A ground-state mean from energy bounds: an Ising model with Dzyaloshinskii–Moriya terms on an infinite chain

Each site has a spin ½ with Pauli matrices X, Y, Z, and a string is a product of these. H is the sum of h over all shifts of the site numbers. Its ground-state energy is e₀ for each copy of h. Enclose ⟨O⟩ in any ground state that those shifts leave unchanged, for
  (a) h = −4Z₁Z₂ + X₁Z₂ − Z₁X₂
    O = Z₁X₂
  (b) h = 4Z₁Z₂ + X₁Z₂ − Z₁X₂
    O = −X₁Z₂

Bounds are rounded outwards (lower ones down, upper ones up). Percentages come from the rounded numbers as printed.

(a) For an upper bound, take the uniform mixture with Z₁Z₂ = Z₂Z₃ = 1, repeated every two sites. Only products of the fixed strings have nonzero means, so ⟨X₁Z₂⟩ = ⟨Z₁X₂⟩ = ⟨X₂Z₃⟩ = ⟨Z₂X₃⟩ = 0. The terms of h and of its shift by 1 give e₀ ≤ [−4 − 4]/2 = −4.

From here on, consider only states that H's shifts leave unchanged, so that a string and its shifts have the same mean. If K = h + λO has ⟨K⟩ ≥ L in every such state, then in a ground state λ⟨O⟩ is at least L minus the trial energy.

For λ = 1, K = −4Z₁Z₂ + X₁Z₂. On any set of mutually anticommuting strings P, Σ⟨P⟩² ≤ 1, because the operator Σ⟨P⟩P has the mean Σ⟨P⟩² and squares to that same number. These inequalities can be added with weights. The weighted sets
  1 × {Z₁Z₂, X₁Z₂, X₂Z₃}
add up to ⟨Z₁Z₂⟩² + 2⟨X₁Z₂⟩² ≤ 1. By Cauchy–Schwarz, with each squared coupling divided by its coefficient in that sum,
  ⟨K⟩² ≤ 1·(16 + 1/2) = 33/2,
so ⟨O⟩ ≥ (−√(33/2) + 4) ≥ −0.063.

For λ = −3, K = −4Z₁Z₂ + X₁Z₂ − 4Z₁X₂. The weighted sets
  1 × {Z₁Z₂, X₁Z₂, X₂Z₃}
  4 × {Z₁X₂, Z₂Z₃, Z₂X₃}
add up to 5⟨Z₁Z₂⟩² + 2⟨X₁Z₂⟩² + 8⟨Z₁X₂⟩² ≤ 5. By Cauchy–Schwarz,
  ⟨K⟩² ≤ 5·(16/5 + 1/2 + 16/8) = 57/2,
so ⟨O⟩ ≤ (√(57/2) − 4)/3 ≤ 0.447.

Hence −0.063 ≤ ⟨O⟩ ≤ 0.447, which is 26% of [−1, 1]. Numerically (uncertified, on a ring of 12 sites) ⟨O⟩ ≈ 0.000.

(b) For an upper bound, take the uniform mixture with Z₁Z₂ = Z₂Z₃ = −1, repeated every two sites. Then ⟨X₁Z₂⟩ = ⟨Z₁X₂⟩ = ⟨X₂Z₃⟩ = ⟨Z₂X₃⟩ = 0. The terms of h and of its shift by 1 give e₀ ≤ [4·(−1) + 4·(−1)]/2 = −4.

For λ = 1, K = 4Z₁Z₂ − Z₁X₂. The weighted sets
  1 × {Z₁X₂, Z₂Z₃, Z₂X₃}
add up to ⟨Z₁Z₂⟩² + 2⟨Z₁X₂⟩² ≤ 1. By Cauchy–Schwarz,
  ⟨K⟩² ≤ 1·(16 + 1/2) = 33/2,
so ⟨O⟩ ≥ (−√(33/2) + 4) ≥ −0.063.

For λ = −3, K = 4Z₁Z₂ + 4X₁Z₂ − Z₁X₂. The weighted sets
  4 × {Z₁Z₂, X₁Z₂, X₂Z₃}
  1 × {Z₁X₂, Z₂Z₃, Z₂X₃}
add up to 5⟨Z₁Z₂⟩² + 8⟨X₁Z₂⟩² + 2⟨Z₁X₂⟩² ≤ 5. By Cauchy–Schwarz,
  ⟨K⟩² ≤ 5·(16/5 + 16/8 + 1/2) = 57/2,
so ⟨O⟩ ≤ (√(57/2) − 4)/3 ≤ 0.447.

Hence −0.063 ≤ ⟨O⟩ ≤ 0.447, which is 26% of [−1, 1]. Numerically ⟨O⟩ ≈ 0.000.